A particle in a convex heptagon

The vertices are A(0, 0), B(2, 0), C(8, 2), D(8, 3), E(3, 5), F(1, 5) and G(0, 3). Bound the lowest eigenvalue λ of the continuum −∇² with hard walls.

Bounds are rounded outwards (lower ones down, upper ones up), and mean energies are rounded up. Gaps and errors come from the printed bounds.

Each side has a linear function d that vanishes on it, and a point's distance from it is d/|∇d|.

side | function | length | value at (5/2, 5/2) | length/distance
AB | d₁ = y | 2 | 5/2 | 4/5
BC | d₂ = 3y + 2 − x | 2√10 | 7 | 20/7
CD | d₃ = 8 − x | 1 | 11/2 | 2/11
DE | d₄ = 31 − 2x − 5y | √29 | 27/2 | 58/27
EF | d₅ = 5 − y | 2 | 5/2 | 4/5
FG | d₆ = 2x + 3 − y | √5 | 11/2 | 10/11
GA | d₇ = x | 3 | 5/2 | 6/5

The area is S = 28, the perimeter P = 21.946, and the last column adds up to Q = 8.8962. As 2d₂ + 5d₅ + d₆ = 32, the inradius is R ≤ 32/(2√10 + 5 + √5) ≤ 2.360. With j = 2.4048255… the first zero of J₀, the classical inequalities for convex regions give:

name | inequality | bound
Hersch | λ ≥ (π/2R)² | 0.4430
Makai | λ ≥ (πP/4S)² | 0.3789
Faber–Krahn | λ ≥ πj²/S | 0.6488
Pólya–Szegő | λ ≤ j²Q/2S | 0.9188
Pólya | λ ≤ (πP/2S)² | 1.516

Next, |∇ψ|² = (1/3)(∂xψ)² + (2/5)(∂xψ + ∂yψ)² + (1/15)(2∂xψ − 3∂yψ)². The longest chords in these directions are 8×(1, 0) (between G and D), (31/7)×(1, 1) (between A and (31/7, 31/7)) and (16/11)×(2, −3) (between F and (43/11, 7/11)). On a chord t×v, the squared derivative along v costs at least π²/t², so λ ≥ π²(1/192 + 98/4805 + 121/3840) ≥ 0.5636.

Barta's bound is the infimum of −∇²φ/φ for a positive φ. With φ = d₁^0.2 d₂^0.8 d₃^0.7 d₄^0.7 d₅^0.3 d₆^0.2 d₇^0.8 that ratio is

0.16/d₁² + 1.6/d₂² + 0.21/d₃² + 6.09/d₄² + 0.21/d₅² + 0.8/d₆² + 0.16/d₇² − 0.96/(d₁d₂) + 1.4/(d₁d₄) + 0.12/(d₁d₅) + 0.08/(d₁d₆) − 1.12/(d₂d₃) + 14.56/(d₂d₄) + 1.44/(d₂d₅) + 1.6/(d₂d₆) + 1.28/(d₂d₇) − 1.96/(d₃d₄) + 0.56/(d₃d₆) + 1.12/(d₃d₇) − 2.1/(d₄d₅) − 0.28/(d₄d₆) + 2.24/(d₄d₇) − 0.12/(d₅d₆) − 0.64/(d₆d₇).

Exact Bernstein coefficients on 17 triangles show it to be at least 0.529. At (2.7, 2.7), where d = (2.7, 7.4, 5.3, 12.1, 2.3, 5.7, 2.7), it is 0.5310. This bound is below Faber–Krahn's.

Crouzeix–Raviart elements prove λ₂ ≥ 1.58, so Temple's bound is mean − variance/(1.58 − mean). The trial states are d₁d₂d₃d₄d₅d₆d₇ times a polynomial. The mean energy and variance below belong to the polynomial that is best for Temple, and Rayleigh's upper bound has its own.

degree | terms | mean | variance | Temple | Rayleigh | gap/Rayleigh | time
0 | 1 | 0.9070 | 0.4493 | 0.2393 | 0.9070 | 74% | 7 ms
1 | 3 | 0.9761 | 0.41868 | 0.2828 | 0.8594 | 67% | 8 ms
2 | 6 | 0.9694 | 0.3645 | 0.3724 | 0.8220 | 55% | 9 ms
4 | 15 | 1.0376 | 0.2714 | 0.5372 | 0.8050 | 33% | 20 ms
6 | 28 | 1.0770 | 0.2281 | 0.6235 | 0.7998 | 22% | 30 ms
8 | 45 | 1.0865 | 0.2087 | 0.6636 | 0.7981 | 17% | 40 ms

Lehmann–Goerisch with 901 quintic finite-element functions gives 0.7962069 ≤ λ ≤ 0.7962074. Measured from the latter, Temple's error at degree 8 is about 70 times Rayleigh's. At B, with 161.6°, ψ grows as r^1.11, but these polynomials as r².